Casimir bounds for a Heisenberg magnet on the infinite dice lattice

Site i has spin sᵢ and spin vector Sᵢ (ħ = 1), for which its name also stands. Letters name the sites of a cell, subscripts give the cell's coordinates, and H is the sum of h over all translations. Enclose the ground-state energy per cell, e₀, for
  (a) h = 2a₀₀·b₀₀ + 2a₁₀·b₀₀ + 2a₀₁·b₀₀ + 3a₁₀·c₀₀ + 3a₀₁·c₀₀ + 3a₁₁·c₀₀, with all spins 3/2
  (b) h = a₀₀·b₀₀ + a₁₀·b₀₀ + a₀₁·b₀₀ + a₁₀·c₀₀ + a₀₁·c₀₀ + a₁₁·c₀₀, with spin 1/2 on sites a and b; 1 on site c
  (c) h = a₀₀·b₀₀ + a₁₀·b₀₀ + a₀₁·b₀₀ + a₁₀·c₀₀ + a₀₁·c₀₀ + a₁₁·c₀₀, with spin 1/2 on site a; 5/2 on sites b and c

(a) Giving each term its own lowest eigenvalue, e₀ ≥ −225/4. Larger blocks can do better, and the addition of angular momenta solves some of them. Translates of a term count as the same term.

If the spins of two groups of sites add up to p ≥ q, the scalar product of their spin vectors is at least −q(p + 1). Allowing stars (a site with some of its neighbours), write h as the sum of the left sides in
  a₁₁·(c₀₀ + c₁₀ + c₀₁) ≥ −(3/2)·(11/2) = −33/4
  2a₁₁·(c₀₀ + b₁₀ + c₁₀ + b₀₁ + c₀₁ + b₁₁) ≥ −2·(3/2)·10 = −30
The shared terms add up: 1 + 2 = 3 for a₁₁·c₀₀, a₀₁·c₀₀, a₁₀·c₀₀. So e₀ ≥ −153/4 = −38.25. Allowing bipartite blocks (two groups with every bond between them) gains nothing.

For an upper bound, take the state, repeated in every cell, with
  a₀₀ᶻ = −3/2, b₀₀ᶻ = c₀₀ᶻ = 3/2
A bond between separate factors of the state gives ⟨Sᵢᶻ⟩⟨Sⱼᶻ⟩. This gives ⟨h⟩ = 2·(−3/2)·(3/2) + 2·(3/2)·(−3/2) + 2·(3/2)·(−3/2) + 3·(3/2)·(−3/2) + 3·(3/2)·(−3/2) + 3·(3/2)·(−3/2) = −135/4 = −33.75.

Hence −38.25 ≤ e₀ ≤ −33.75, a gap of 13% of the trial energy's depth below the spectrum's mean (at 0).

(b) Term by term, e₀ ≥ −21/4.

Allowing stars, write h as the sum of the left sides in
  a₁₁·(c₀₀ + b₁₀ + c₁₀ + b₀₁ + c₀₁ + b₁₁) ≥ −(1/2)·(11/2) = −11/4
So e₀ ≥ −11/4 = −2.75. Allowing bipartite blocks gains nothing.

For an upper bound, take the state, repeated in every cell, with
  a₀₀ᶻ = −1/2, b₀₀ᶻ = 1/2, c₀₀ᶻ = 1
This gives ⟨h⟩ = (−1/2)·(1/2) + (1/2)·(−1/2) + (1/2)·(−1/2) − 1/2 − 1/2 − 1/2 = −9/4 = −2.25.

Hence −2.75 ≤ e₀ ≤ −2.25, a gap of 22% of the trial energy's depth below the spectrum's mean (at 0).

(c) Term by term, e₀ ≥ −21/2.

Allowing stars, write h as the sum of the left sides in
  a₁₁·(c₀₀ + b₁₀ + c₁₀ + b₀₁ + c₀₁ + b₁₁) ≥ −(1/2)·16 = −8
So e₀ ≥ −8. Allowing bipartite blocks gains nothing.

For an upper bound, take the state, repeated in every cell, with
  a₀₀ᶻ = −1/2, b₀₀ᶻ = c₀₀ᶻ = 5/2
This gives ⟨h⟩ = (−1/2)·(5/2) + (5/2)·(−1/2) + (5/2)·(−1/2) + (5/2)·(−1/2) + (5/2)·(−1/2) + (5/2)·(−1/2) = −15/2 = −7.5.

Hence −8 ≤ e₀ ≤ −7.5, a gap of 6.7% of the trial energy's depth below the spectrum's mean (at 0).